Sharing out the kinetic energy in He₂H₆⁹⁺ as a piece of the diamond lattice

Nuclei 1–8, of charges 2, 1, 1, 1, 1, 1, 1, 2, are fixed at (0,4,1), (1,3,0), (1,5,2), (2,2,1), (3,3,2), (4,0,1), (4,2,3) and (5,1,2), in units of 0.8/√3. An electron in ℝ³, at distances r₁, …, r₈ from them, has H = −½Δ − 2/r₁ − 1/r₂ − … − 1/r₇ − 2/r₈ in atomic units. How well do fragments of fewer than 8 nuclei bound its ground energy E from below?

Bounds are rounded outwards (lower ones down, upper ones up). Gaps, and the percentages of them closed, come from the printed bounds.

The point group Ci makes the sites within {1,8}, {2,7}, {3,6} and {4,5} equivalent. The distances are
site | to 1 | to 2 | to 3 | to 4 | to 5 | to 6 | to 7 | to 8
1 | 0 | 0.8 | 0.8 | 1.31 | 1.53 | 2.61 | 2.26 | 2.73
2 | 0.8 | 0 | 1.31 | 0.8 | 1.31 | 2.01 | 2.01 | 2.26
3 | 0.8 | 1.31 | 0 | 1.53 | 1.31 | 2.73 | 2.01 | 2.61
4 | 1.31 | 0.8 | 1.53 | 0 | 0.8 | 1.31 | 1.31 | 1.53

If H is an average of Hamiltonians with charges on fewer sites, E is at least the average of their ground energies, since H's ground state is a trial state for each of these fragments. If each fragment's weight is shared among its images under Ci, it's enough to match the total charges 4 on {1,8}, 2 on {2,7}, 2 on {3,6} and 2 on {4,5}. Single atoms do best with charge 10 each and the weights 2/5, 1/5, 1/5 and 1/5, which gives E ≥ −50. For more sites, a search with linear programs picks weights, and charges in steps of 0.5. Beyond pairs it skips some sets of sites, favouring the most spread out. Pairs are certified in spheroidal coordinates, larger fragments by Birman–Schwinger.

With nearest-neighbour pairs:
−½Δ − 5/r₁ − 5/r₂ (sites 0.8 apart) ≥ −19.91, weight 2/5
−½Δ − 5/r₁ − 5/r₃ (sites 0.8 apart) ≥ −19.91, weight 2/5
−½Δ − 5/r₄ − 5/r₅ (sites 0.8 apart) ≥ −19.91, weight 1/5
The charges add up: (2/5)(5) + (2/5)(5) = 4 on {1,8}; (2/5)(5) = 2 on {2,7}; (2/5)(5) = 2 on {3,6}; (1/5)(10) = 2 on {4,5}. So E ≥ −(2/5)(19.91) − (2/5)(19.91) − (1/5)(19.91) ≥ −19.91.

With all pairs:
−½Δ − 5/r₁ − 5/r₈ (sites 2.73 apart) ≥ −14.34, weight 2/5
−½Δ − 5/r₂ − 5/r₇ (sites 2.01 apart) ≥ −15.00, weight 1/5
−½Δ − 5/r₃ − 5/r₄ (sites 1.53 apart) ≥ −15.85, weight 2/5
The charges add up: (2/5)(10) = 4 on {1,8}; (1/5)(10) = 2 on {2,7}; (2/5)(5) = 2 on {3,6}; (2/5)(5) = 2 on {4,5}. So E ≥ −(2/5)(14.34) − (1/5)(15.00) − (2/5)(15.85) ≥ −15.08.

With triples:
−½Δ − 3.5/r₁ − 3/r₄ − 3.5/r₈ (sites 1.31, 2.73, 1.53 apart) ≥ −10.09, weight 9/22
−½Δ − 3.5/r₁ − 3/r₅ − 3.5/r₆ (sites 1.53, 2.61, 1.53 apart) ≥ −9.69, weight 17/66
−½Δ − 3/r₁ − 2.5/r₆ − 2.5/r₇ (sites 2.61, 2.26, 1.31 apart) ≥ −6.79, weight 2/33
−½Δ − 3.5/r₁ − 3/r₆ − 3/r₇ ≥ −8.79, weight 1/66
−½Δ − 3.5/r₂ − 3.5/r₃ − 3.5/r₇ (sites 1.31, 2.01, 2.01 apart) ≥ −11.02, weight 17/66
The charges add up: (9/22)(7) + (17/66)(3.5) + (2/33)(3) + (1/66)(3.5) = 4 on {1,8}; (2/33)(2.5) + (1/66)(3) + (17/66)(7) = 2 on {2,7}; (17/66)(3.5) + (2/33)(2.5) + (1/66)(3) + (17/66)(3.5) = 2 on {3,6}; (9/22)(3) + (17/66)(3) = 2 on {4,5}. So E ≥ −(9/22)(10.09) − (17/66)(9.69) − (2/33)(6.79) − (1/66)(8.79) − (17/66)(11.02) ≥ −10.01.

With quadruples:
−½Δ − 2.5/r₁ − 2.5/r₂ − 3/r₆ − 3/r₇ (sites 0.8, 2.61, 2.26, 2.01, 2.01, 1.31 apart) ≥ −9.81, weight 2/13
−½Δ − 2.5/r₁ − 2.5/r₂ − 2.5/r₇ − 2.5/r₈ (sites 0.8, 2.26, 2.73, 2.01, 2.26, 0.8 apart) ≥ −9.20, weight 3/65
−½Δ − 2/r₁ − 2/r₃ − 2.5/r₄ − 3/r₈ (sites 0.8, 1.31, 2.73, 1.53, 2.61, 1.53 apart) ≥ −8.36, weight 4/13
−½Δ − 3/r₁ − 2/r₄ − 2/r₅ − 3/r₈ (sites 1.31, 1.53, 2.73, 0.8, 1.53, 1.31 apart) ≥ −9.44, weight 4/13
−½Δ − 2.5/r₂ − 2.5/r₃ − 2.5/r₆ − 2.5/r₇ (sites 1.31, 2.01, 2.01, 2.73, 2.01, 1.31 apart) ≥ −8.08, weight 12/65
The charges add up: (2/13)(2.5) + (3/65)(5) + (4/13)(5) + (4/13)(6) = 4 on {1,8}; (2/13)(5.5) + (3/65)(5) + (12/65)(5) = 2 on {2,7}; (2/13)(3) + (4/13)(2) + (12/65)(5) = 2 on {3,6}; (4/13)(2.5) + (4/13)(4) = 2 on {4,5}. So E ≥ −(2/13)(9.81) − (3/65)(9.20) − (4/13)(8.36) − (4/13)(9.44) − (12/65)(8.08) ≥ −8.91.

All 8 nuclei together, with 9 Sturmian shells each, give −8.192 ≤ E ≤ −8.137 in 1.5 s. Gaps are measured from −8.137.
fragments | site sets tried | lower | gap/(−E) | previous gap closed | added time
atoms | 4 | −50 | 514% | – | –
nearest-neighbour pairs | 4 | −19.91 | 145% | 72% | 0.1 s
all pairs | 16 | −15.08 | 85% | 41% | 0.6 s
triples | 14 | −10.01 | 23% | 73% | 18 s
quadruples | 12 | −8.91 | 9.5% | 59% | 32 s

By weight, the chosen pairs are 2.11 apart, against 1.55 over all 28 pairs. Searching again without one pair and its equivalents takes −15.08 to −15.10 for {1,8}, −15.10 for {2,7} and −15.08 for {3,4}. The pair bound lets each fragment choose its own state, with these uncertified moments:
state | ⟨−½Δ⟩ | ⟨1/r⟩ at 1,8 | ⟨1/r⟩ at 2,7 | ⟨1/r⟩ at 3,6 | ⟨1/r⟩ at 4,5
{1,8}, charges 5, 5 | 12.5 | 2.68 | – | – | –
{2,7}, charges 5, 5 | 12.4 | – | 2.74 | – | –
{3,4}, charges 5, 5 | 12.1 | – | – | 2.79 | 2.79
all 8 | 1.8 | 0.980 | 1.02 | 0.793 | 1.24
On average they pay 12.3 of kinetic energy for 27.4 of attraction, where the real state pays 1.8 for 9.9.

The nuclei repel by at least 31.94, so the −19.91 from nearest-neighbour pairs, unlike the atoms' bound, puts this geometry above −2, the energy of He⁺ and 7 distant bare nuclei.